7 repelling beads joined by 10 springs

Classical beads a to g move in three dimensions. Each of the springs ab, ad, af, bc, bd, be, cd, de, ef, eg has the energy r²/2, and each of the 21 pairs of beads adds 1/r², r being their distance. Springs can cross. Enclose the lowest energy E₀.

Bounds are rounded outwards (lower ones down, upper ones up), the best c down, and energies in other dimensions up. Gaps come from the printed bounds.

For any w > 0, 1/r² ≥ m(w) − wr²/2 with m = √(2w), and equality at w = 2/r⁴. Giving each pair a weight w leaves Σ m(w) plus a quadratic form in the positions, with the matrix Ω = L − L(w), where L is the springs' graph Laplacian and L(w) that of the weights. So Ω ⪰ 0 proves E₀ ≥ Σ m(w).

Equal weights. The degrees are 3, 4, 2, 4, 4, 2, 1, and det(λ − L) = λ(λ − 3)(λ − 5)(λ⁴ − 12λ³ + 46λ² − 64λ + 28). Its lowest nonzero root, 0.8487, must cover the eigenvalue 7w of L(w), so w = 0.1212 (rounded down) and E₀ ≥ 10.33.

Paths. There are 10, 8, 3 pairs at graph distances D = 1, 2, 3. Try w = c/D⁴. By Cauchy–Schwarz a pair's r² is at most D times the sum of r² along a shortest path, so it loads each spring there by c/D³, shared equally among such paths. The loads, divided by c, are
eg: 1 + 3/8 + 2/27 = 1.4491
be de: 1 + (7/3)/8 + (13/12)/27 = 1.3318
ef: 1 + (7/3)/8 + (5/6)/27 = 1.3225
af: 1 + (4/3)/8 + (5/6)/27 = 1.1975
ab ad: 1 + (4/3)/8 + (7/12)/27 = 1.1883
bc cd: 1 + 1/8 + 1/27 = 1.162
bd: 1
Loads up to 1 keep Ω ⪰ 0, so c ≈ 0.6901. The unrounded c gives m ≈ 1.1748, 0.2937, 0.1305 and E₀ ≥ 14.48. Testing Ω directly allows c = 0.7695, for 15.30.

Free weights. E is convex in the Gram matrix of the beads, so its minimum in 6 dimensions is easy to find, and its unrounded distances give the best w, here rounded down.
pairs | D | r | w | m
ab ad | 1 | 1.282 | 0.739 | 1.2157
af | 1 | 1.274 | 0.758 | 1.2313
bc cd | 1 | 1.263 | 0.784 | 1.2522
bd | 1 | 1.106 | 1.33 | 1.6310
be de | 1 | 1.344 | 0.613 | 1.1072
ef | 1 | 1.344 | 0.612 | 1.1063
eg | 1 | 1.337 | 0.625 | 1.1180
ac | 2 | 2.086 | 0.105 | 0.4583
ae | 2 | 1.649 | 0.27 | 0.7348
bf df | 2 | 1.955 | 0.136 | 0.5215
bg dg | 2 | 2.526 | 0.0491 | 0.3134
ce | 2 | 2.229 | 0.0809 | 0.4022
fg | 2 | 2.300 | 0.0715 | 0.3782
ag | 3 | 2.967 | 0.0257 | 0.2267
cf | 3 | 3.006 | 0.0245 | 0.2214
cg | 3 | 3.251 | 0.0179 | 0.1892
Ω has the diagonal 0.363, 0.349, 0.204, 0.349, 1.186, 0.262, 0.162, and exact elimination finds only the positive pivots 0.363, 0.161, 0.05, 0.03, 0.03, 0.001. So E₀ ≥ 16.517. Weights of 14 digits (<0.01 s) give 16.534090, and with the best of 150 descents in 3D,
16.534090 ≤ E₀ ≤ 16.534092.

Relative to the upper bound, the gap is 38% with equal weights, 12% with paths, 7.5% with the best c and under 0.0001% with free weights. The relaxed optimum spans 3 dimensions (numerically), with Σx² = 7.24, 3.96, 0.611 along its principal axes. The best energies found in 1D (23.8436) and in 2D (17.0517) obey the same bound.